Order of two Bloch levels at k = (1/2, 1/2, 0) in a body-centred orthorhombic lattice with space group Iba2

A particle in the infinite continuum has H = −∇² + V, with

V = C₁ − 0.8 C₂ − 0.8 C₃
C₁ = cos x cos y
C₂ = sin 2x sin y sin z
C₃ = cos x cos y sin 2z

The coordinates are the phases bᵢ·r of the conventional cell's reciprocal basis, so ∇² = ∂x² + 1.5∂y² + 2∂z², with energies in units of ħ²b₁²/2m. Reciprocal vectors G = (h, j, l) have integer entries with h + j + l even, and |G|² = h² + 1.5j² + 2l².

At Bloch vector k = (1/2, 1/2, 0), sector A is even under (x, y, z) → (−x, −y, z). Sector B is odd under (−x, −y, z). Bound their lowest levels, E_A and E_B, and Δ = E_B − E_A.

Bounds are rounded outwards (lower ones down, upper ones up). Percentages, and bounds on Δ for this V, come from the printed numbers.

Term by term V ≥ −(1×1 + 0.8×1 + 0.8×1) = −2.6, and subdividing the cell proves V ≥ v = −1.81.

Sector A has symmetrized waves of kinetic energy 0.625, 2.625, 2.625, …, of which 20 are needed.

function | kinetic energy t | mean square
f₁ = cos(x/2 + y/2) | 0.625 | 1/2
f₂ = cos(3x/2 − y/2) | 2.625 | 1/2
f₃ = cos(x/2 − y/2) sin z | 2.625 | 1/4
f₄ = cos(x/2 − 3y/2) | 3.625 | 1/2
f₅ = cos(3x/2 + y/2) sin z | 4.625 | 1/4
f₆ = cos(3x/2 + 3y/2) | 5.625 | 1/2
f₇ = cos(x/2 + 3y/2) sin z | 5.625 | 1/4
f₈ = cos(5x/2 + y/2) | 6.625 | 1/2
f₉ = cos(3x/2 − 3y/2) sin z | 7.625 | 1/4
f₁₀ = cos(5x/2 − y/2) sin z | 8.625 | 1/4
f₁₁ = cos(x/2 + y/2) sin 2z | 8.625 | 1/4
f₁₂ = cos(5x/2 − 3y/2) | 9.625 | 1/2
f₁₃ = cos(3x/2 − y/2) sin 2z | 10.625 | 1/4
f₁₄ = cos(5x/2 + 3y/2) sin z | 11.625 | 1/4
f₁₅ = cos(x/2 − 3y/2) sin 2z | 11.625 | 1/4
f₁₆ = cos(3x/2 + 3y/2) sin 2z | 13.625 | 1/4
f₁₇ = cos(7x/2 + y/2) sin z | 14.625 | 1/4
f₁₈ = cos(5x/2 + y/2) sin 2z | 14.625 | 1/4
f₁₉ = cos(7x/2 − 3y/2) sin z | 17.625 | 1/4
f₂₀ = cos(5x/2 − 3y/2) sin 2z | 17.625 | 1/4

C₁f₁ = (1/4) f₁ + (1/4) f₂ + (1/4) f₄ + (1/4) f₆
C₂f₁ = −(1/4) f₅ + (1/4) f₉ + (1/4) f₁₀ − (1/4) f₁₄
C₃f₁ = (1/4) f₁₁ + (1/4) f₁₃ + (1/4) f₁₅ + (1/4) f₁₆
Vf₁ = 0.25 f₁ + 0.25 f₂ + 0.25 f₄ + 0.2 f₅ + 0.25 f₆ − 0.2 f₉ − 0.2 f₁₀ − 0.2 f₁₁ − 0.2 f₁₃ + 0.2 f₁₄ − 0.2 f₁₅ − 0.2 f₁₆
C₁f₂ = (1/4) f₁ + (1/4) f₄ + (1/4) f₈ + (1/4) f₁₂
C₂f₂ = (1/4) f₃ − (1/4) f₇ − (1/4) f₁₇ + (1/4) f₁₉
C₃f₂ = (1/4) f₁₁ + (1/4) f₁₅ + (1/4) f₁₈ + (1/4) f₂₀
Vf₂ = 0.25 f₁ − 0.2 f₃ + 0.25 f₄ + 0.2 f₇ + 0.25 f₈ − 0.2 f₁₁ + 0.25 f₁₂ − 0.2 f₁₅ + 0.2 f₁₇ − 0.2 f₁₈ − 0.2 f₁₉ − 0.2 f₂₀

So f₁ has energy θ = 0.625 + 0.25 = 0.875, and squared couplings (after normalization) w₂ = 0.25² = 0.0625, w₄ = 0.25² = 0.0625, w₅ = 0.2²/2 = 0.02, w₆ = 0.25² = 0.0625, w₉ = 0.2²/2 = 0.02, w₁₀ = 0.2²/2 = 0.02, w₁₁ = 0.2²/2 = 0.02, w₁₃ = 0.2²/2 = 0.02, w₁₄ = 0.2²/2 = 0.02, w₁₅ = 0.2²/2 = 0.02 and w₁₆ = 0.2²/2 = 0.02. Orthogonal to f₁ and f₂, H ≥ t + v ≥ 2.625 − 1.81 = 0.815. So E = 0.744 is a lower bound if the Schur complement of H − E on f₁ and f₂ is nonnegative. Each other function lowers that by at most the product of its couplings over t + v − E, which leaves 1/2 × [[a, b], [b, c]], with
a = 0.131 − 0.0625/1.071 − 0.02/2.071 − 0.0625/3.071 − 0.02/5.071 − 0.04/6.071 − 0.02/8.071 − 0.04/9.071 − 0.02/11.071 ≥ 0.0234
c = 1.881 − 0.02/0.071 − 0.0625/1.071 − 0.02/3.071 − 0.0625/4.071 − 0.02/6.071 − 0.0625/7.071 − 0.02/9.071 − 0.04/12.071 − 0.04/15.071 ≥ 1.4987
|b| = |0.25 − 0.0625/1.071 − 0.02/6.071 − 0.02/9.071| ≤ 0.1862
As a > 0 and ac ≥ b², E_A ≥ 0.744. From above, f₁ + u f₂ has energy (0.875 + 0.5 u + 2.625 u²)/(1 + u²), and u = −0.14 gives E_A ≤ 0.840.

Sector B starts at t = 0.625, 2.625, 2.625, …, of which 20 are needed.

function | t | mean square
g₁ = sin(x/2 + y/2) | 0.625 | 1/2
g₂ = sin(3x/2 − y/2) | 2.625 | 1/2
g₃ = sin(x/2 − y/2) sin z | 2.625 | 1/4
g₄ = sin(x/2 − 3y/2) | 3.625 | 1/2
g₅ = sin(3x/2 + y/2) sin z | 4.625 | 1/4
g₆ = sin(3x/2 + 3y/2) | 5.625 | 1/2
g₇ = sin(x/2 + 3y/2) sin z | 5.625 | 1/4
g₈ = sin(5x/2 + y/2) | 6.625 | 1/2
g₉ = sin(3x/2 − 3y/2) sin z | 7.625 | 1/4
g₁₀ = sin(5x/2 − y/2) sin z | 8.625 | 1/4
g₁₁ = sin(x/2 + y/2) sin 2z | 8.625 | 1/4
g₁₂ = sin(5x/2 − 3y/2) | 9.625 | 1/2
g₁₃ = sin(3x/2 − y/2) sin 2z | 10.625 | 1/4
g₁₄ = sin(5x/2 + 3y/2) sin z | 11.625 | 1/4
g₁₅ = sin(x/2 − 3y/2) sin 2z | 11.625 | 1/4
g₁₆ = sin(3x/2 + 3y/2) sin 2z | 13.625 | 1/4
g₁₇ = sin(7x/2 + y/2) sin z | 14.625 | 1/4
g₁₈ = sin(5x/2 + y/2) sin 2z | 14.625 | 1/4
g₁₉ = sin(7x/2 − 3y/2) sin z | 17.625 | 1/4
g₂₀ = sin(5x/2 − 3y/2) sin 2z | 17.625 | 1/4

C₁g₁ = −(1/4) g₁ + (1/4) g₂ − (1/4) g₄ + (1/4) g₆
C₂g₁ = (1/4) g₅ − (1/4) g₉ + (1/4) g₁₀ − (1/4) g₁₄
C₃g₁ = −(1/4) g₁₁ + (1/4) g₁₃ − (1/4) g₁₅ + (1/4) g₁₆
Vg₁ = −0.25 g₁ + 0.25 g₂ − 0.25 g₄ − 0.2 g₅ + 0.25 g₆ + 0.2 g₉ − 0.2 g₁₀ + 0.2 g₁₁ − 0.2 g₁₃ + 0.2 g₁₄ + 0.2 g₁₅ − 0.2 g₁₆
C₁g₂ = (1/4) g₁ + (1/4) g₄ + (1/4) g₈ + (1/4) g₁₂
C₂g₂ = −(1/4) g₃ + (1/4) g₇ − (1/4) g₁₇ + (1/4) g₁₉
C₃g₂ = (1/4) g₁₁ + (1/4) g₁₅ + (1/4) g₁₈ + (1/4) g₂₀
Vg₂ = 0.25 g₁ + 0.2 g₃ + 0.25 g₄ − 0.2 g₇ + 0.25 g₈ − 0.2 g₁₁ + 0.25 g₁₂ − 0.2 g₁₅ + 0.2 g₁₇ − 0.2 g₁₈ − 0.2 g₁₉ − 0.2 g₂₀

Here θ = 0.625 − 0.25 = 0.375, and w₂ = 0.25² = 0.0625, w₄ = 0.25² = 0.0625, w₅ = 0.2²/2 = 0.02, w₆ = 0.25² = 0.0625, w₉ = 0.2²/2 = 0.02, w₁₀ = 0.2²/2 = 0.02, w₁₁ = 0.2²/2 = 0.02, w₁₃ = 0.2²/2 = 0.02, w₁₄ = 0.2²/2 = 0.02, w₁₅ = 0.2²/2 = 0.02 and w₁₆ = 0.2²/2 = 0.02. Keeping g₁ and g₂, with E = 0.253 below 2.625 − 1.81:
a = 0.122 − 0.0625/1.562 − 0.02/2.562 − 0.0625/3.562 − 0.02/5.562 − 0.04/6.562 − 0.02/8.562 − 0.04/9.562 − 0.02/11.562 ≥ 0.0386
c = 2.372 − 0.02/0.562 − 0.0625/1.562 − 0.02/3.562 − 0.0625/4.562 − 0.02/6.562 − 0.0625/7.562 − 0.02/9.562 − 0.04/12.562 − 0.04/15.562 ≥ 2.2579
|b| = |0.25 + 0.0625/1.562 + 0.02/6.562 + 0.02/9.562| ≤ 0.2952
As a > 0 and ac ≥ b², E_B ≥ 0.253. From above, g₁ + u g₂ has energy (0.375 + 0.5 u + 2.625 u²)/(1 + u²), and u = −0.11 gives E_B ≤ 0.348.

So far −0.587 ≤ Δ ≤ −0.396, which already puts B lower. Now let P project on a sector's n functions of least kinetic energy, listed above or not. Ritz's upper bound ignores the rest. Schur's lower bound keeps the couplings to them, but lowers V to −1.81 among them. Aronszajn's lowers W = V + 1.81 ≥ 0 to WP(PWP)⁻¹PW, and also bounds the second level, which Temple's inequality needs.

sector | n | Ritz (upper) | Schur | Aronszajn | Temple | (upper − best lower)/splitting | time
A | 1 | 0.88 | 0.54 | 0.57 | no bound | 62% | 3 ms
A | 4 | 0.840 | 0.747 | 0.753 | 0.576 | 17% | 4 ms
A | 10 | 0.805 | 0.786 | 0.786 | 0.725 | 3.8% | 5 ms
A | 28 | 0.7924 | 0.7904 | 0.7904 | 0.7788 | 0.40% | 6 ms
A | 63 | 0.790671 | 0.790653 | 0.790653 | 0.790435 | 0.0036% | 16 ms
A | 153 | 0.79065546 | 0.79065509 | 0.79065509 | 0.79064705 | 7.4×10⁻⁵% | 62 ms
B | 1 | 0.38 | 0.19 | 0.20 | −0.42 | 36% | 4 ms
B | 4 | 0.348 | 0.253 | 0.260 | 0.145 | 18% | 4 ms
B | 10 | 0.309 | 0.288 | 0.288 | 0.220 | 4.2% | 5 ms
B | 28 | 0.2934 | 0.2911 | 0.2912 | 0.2795 | 0.44% | 8 ms
B | 63 | 0.291468 | 0.291450 | 0.291450 | 0.291229 | 0.0036% | 17 ms
B | 153 | 0.29145166 | 0.29145112 | 0.29145112 | 0.29144029 | 0.00011% | 64 ms

Hence −0.49920434 ≤ Δ ≤ −0.49920343, and B is lower. Among all the levels at this k (uncertified), E_A is band 2 and E_B is band 1.

First-order perturbation theory gives Δ = −0.5. Second order gives 0.875 − 0.0625/2 − 0.0625/3 − 0.02/4 − 0.0625/5 − 0.02/7 − 0.04/8 − 0.02/10 − 0.04/11 − 0.02/13 ≈ 0.790385 for A, which is provably too low, by about 0.054% of |Δ|. For B it gives 0.375 − 0.0625/2 − 0.0625/3 − 0.02/4 − 0.0625/5 − 0.02/7 − 0.04/8 − 0.02/10 − 0.04/11 − 0.02/13 ≈ 0.290385, which is provably too low, by about 0.21% of |Δ|.

With λV in place of V, second order predicts Δ ≈ −0.5 λ.

λ | predicted | certified Δ
−1 | 0.500 | [0.499, 0.500]
0.25 | −0.125 | [−0.125, −0.124]
0.5 | −0.250 | [−0.250, −0.249]
1 | −0.500 | [−0.500, −0.499]
2 | −1.00 | [−0.993, −0.992]
4 | −2.00 | [−1.92, −1.91]